Rydberg blockade on a 34-site patch of the maple-leaf lattice, at detuning Δ = 0

34 atoms sit on a triangular grid of spacing 1 (dots are empty):
 .   1   2   .   3   4   .
   .   5   6   7   8   9   .
10  11  12  13  14   .  15
  16  17   .  18  19  20  21
 .  22  23  24  25  26  27
  28  29  30  31   .  32   .
 .   .   .  33  34   .   .
A radius of 1.9 blockades 125 pairs. No such pair may be doubly excited. In units of half the Rabi frequency, H = −Σ σˣᵢ − Δk on the allowed configurations, where k counts excited atoms and Δ = 0. Bound the lowest energy E₀.

Bounds, including those on Hψ/ψ, ⟨k⟩ and the cliques' levels, are rounded outwards (lower ones down, upper ones up). Widths come from the printed bounds.

Keeping the blockade only inside the cliques {1,2,5,6}, {3,4,8,9}, {7,12,13,18}, {10,11,16,17}, {14,19,20,25}, {15}, {21,26,27}, {22,23,28,29}, {24,30,31,33}, {32,34} enlarges the space, which can only lower the energy. Each clique is then a superatom whose drive grows as √size, with lowest level −√4 = −2, −√3 > −1.733, −√2 > −1.415 and −√1 = −1, so E₀ ≥ −7×2 − 1.733 − 1.415 − 1 = −18.148.

Off-diagonal elements are ≤ 0, so E₀ ≥ min Hψ/ψ for any ψ > 0 (Barta). The N(k) configurations with k excitations leave at most F(k) atoms free to be excited. Take ψ = 0.54ᵏ. Then Hψ/ψ (last column) is lowest for an excited set that leaves the most free:
k | N | such a set | its free atoms | F | −k/0.54 − 0.54F ≥
0 | 1 | {} | {1…34} | 34 | −18.36
1 | 34 | {1} | {3,4,7,8,9,10,12…34} | 29 | −17.52
2 | 436 | {1,10} | {3,4,7,8,9,12,13,14,15,18…34} | 26 | −17.75
3 | 2711 | {1,10,28} | {3,4,7,8,9,12,13,14,15,18,19,20,21,24,25,26,27,30…34} | 22 | −17.44
4 | 8790 | {1,10,12,28} | {3,4,8,9,14,15,19,20,21,24,25,26,27,30…34} | 18 | −17.13
5 | 15,019 | {1,4,10,12,28} | {14,15,19,20,21,24,25,26,27,30…34} | 14 | −16.82
6 | 13,244 | {1,4,10,12,14,15} | {22,24,26,28…34} | 10 | −16.52
7 | 5763 | {1,4,10,12,14,15,26} | {22,24,28,29,30,33,34} | 7 | −16.75
8 | 1107 | {1,4,10,12,14,15,26,28} | {24,30,33,34} | 4 | −16.98
9 | 78 | {1,4,10,12,14,15,24,26,34} | {22,28} | 2 | −17.75
10 | 2 | {1,4,10,12,14,15,22,24,26,34} | {} | 0 | −18.52
So this ψ gives E₀ ≥ −18.52. From above, ψ = 0.45ᵏ weights the rows by N×0.2025ᵏ, mostly k = 0 (1.4%), k = 1 (10.0%), k = 2 (25.8%), k = 3 (32.5%), k = 4 (21.4%), k = 5 (7.4%) and k = 6 (1.3%). The unrounded weights give ⟨k⟩ ≥ 2.905, so E₀ ≤ −(2/0.45)⟨k⟩ ≤ −12.91.

Now let ψ be any function of k. Barta gives E₀ ≥ −17.04 if every ratio r(k) = ψ(k+1)/ψ(k) has F(k)r(k) ≤ 17.04 − k/r(k−1). Rounding each down:
  r(0) = 17.04/34 → 0.501
  r(1) = (17.04 − 1/0.501)/29 → 0.518
  r(2) = (17.04 − 2/0.518)/26 → 0.506
  r(3) = (17.04 − 3/0.506)/22 → 0.505
  r(4) = (17.04 − 4/0.505)/18 → 0.506
  r(5) = (17.04 − 5/0.506)/14 → 0.511
  r(6) = (17.04 − 6/0.511)/10 → 0.529
  r(7) = (17.04 − 7/0.529)/7 → 0.543
  r(8) = (17.04 − 8/0.543)/4 → 0.576
  r(9) = (17.04 − 9/0.576)/2 → 0.707
and finally 17.04 − 10/0.707 ≈ 2.9 ≥ 0. This is a tridiagonal eigenproblem with squared off-diagonals (k+1)F(k) = 34, 58, 78, 88, 90, 84, 70, 56, 36, 20. Rayleigh's upper bound replaces F(k) by its mean (k+1)N(k+1)/N(k), giving 34, 2²×436/34 ≈ 51.3, 3²×2711/436 ≈ 56.0, 4²×8790/2711 ≈ 51.9, 5²×15019/8790 ≈ 42.7, 6²×13244/15019 ≈ 31.7, 7²×5763/13244 ≈ 21.3, 8²×1107/5763 ≈ 12.3, 9²×78/1107 ≈ 5.71, 10²×2/78 ≈ 2.56.

Barta's and Rayleigh's bounds, each optimized separately, with parameters counted after symmetry and widths relative to the 13.3612 that driving provably gains:
  ψ(k), from the two tridiagonal eigenvalues (10 parameters): [−17.0314, −12.9522], 31%
  a factor per excited atom (34 parameters, 0.4 s): [−17.1982, −13.2767], 29%
  × a function of k (43 parameters, 1 s): [−15.6736, −13.2918], 18%
  × a factor per free atom (77 parameters, 11 s): [−13.8705, −13.3546], 3.9%
  eigenvector (all 47,185 configurations, 0.3 s): [−13.3613, −13.3612]

Eigenvectors also give E₀ ≥ −12.5929 at Δ = −0.25 and −14.2109 at 0.25. By concavity in Δ, the ground state's ⟨k⟩ lies between 4(13.3612 − 12.5929) = 3.0732 and 4(14.2109 − 13.3612) = 3.3988.